Sums of squares for a spin-½ chain with XIZ, ZIX, XZ and ZX terms

Each site n ∈ ℤ has a spin ½, with Pauli matrices Xₙ, Yₙ, Zₙ, and

H = Σₙ [−XₙZₙ₊₂ − ZₙXₙ₊₂ − 1.5 (XₙZₙ₊₁ + ZₙXₙ₊₁)].

Bound the ground-state energy per site, e, by writing H as a constant plus squares.

Bounds are rounded outwards (lower ones down, upper ones up), but values after ≈ are rounded to the nearest. Gaps come from the printed numbers.

Term by term, e ≥ −5. Anticommuting terms do better, with a term shared among its translates where that helps: (−Z₁X₃ − 0.75X₁Z₂ − 0.75X₂Z₃)² = 2.125 and (−X₁Z₃ − 0.75Z₁X₂ − 0.75Z₂X₃)² = 2.125, so e ≥ −√2.125 − √2.125 ≥ −2.916.

A square A†A has a nonnegative mean, and a Pauli string's lies in [−1, 1]. Write ≃ for equality once summed over translates.
A = 6 − 3X₁Z₂ − 3X₂Z₃ − 4Z₁X₃ has A†A = 70 − 36X₁Z₂ − 36X₂Z₃ − 48Z₁X₃ ≃ 70 − 72X₁Z₂ − 48Z₁X₃.
B = 6 − 3Z₁X₂ − 3Z₂X₃ − 4X₁Z₃ has B†B = 70 − 36Z₁X₂ − 36Z₂X₃ − 48X₁Z₃ ≃ 70 − 72Z₁X₂ − 48X₁Z₃.
The summand of H is then ≃ (1/48) A†A + (1/48) B†B − 35/12, so e ≥ −35/12 ≈ −2.9167. That does no better than the anticommuting sets.

Matrix-product states of bond dimension χ give e ≤ −2.660 (χ = 2) and −2.678 (χ = 4 to 32). From its unrounded means, the best has ⟨A†A⟩ = 5.7 and ⟨B†B⟩ = 5.7. With their weights these contribute 0.119 + 0.119 = 0.238, which up to rounding is its excess over −35/12. The best product state found has −2.500, which puts the correlation energy at about 0.178. Gaps to −2.678 below are fractions of that.

A semidefinite program finds the best squares built from all strings, of limited length, in a window of sites, with leftover terms of H bounded by their size:

most factors | most sites spanned | window | strings | e ≥ | gap | time
1 | 1 | 4 | 13 | −3.782 | 620% | 0.01 s
1 | 1 | 12 | 37 | −3.782 | 620% | 0.02 s
2 | 2 | 4 | 40 | −2.916 | 134% | 0.02 s
2 | 2 | 10 | 112 | −2.813 | 76% | 0.09 s
2 | 3 | 6 | 100 | −2.742 | 36% | 0.08 s
3 | 3 | 4 | 112 | −2.916 | 134% | 0.05 s
3 | 3 | 6 | 208 | −2.710 | 18% | 0.5 s
2 | 3 | 10 | 184 | −2.732 | 30% | 0.6 s
3 | 3 | 8 | 304 | −2.692 | 7.9% | 3 s
3 | 4 | 6 | 397 | −2.710 | 18% | 2 s

So −2.692 ≤ e ≤ −2.678. The lower bound comes from the row (3, 3, 8), by a separate certificate that is not printed.

uncertified mean | best row's optimum | trial state
XₙZₙ₊₂ | 0.518 | 0.510
ZₙXₙ₊₂ | 0.518 | 0.510
XₙZₙ₊₁ | 0.552 | 0.553
ZₙXₙ₊₁ | 0.552 | 0.553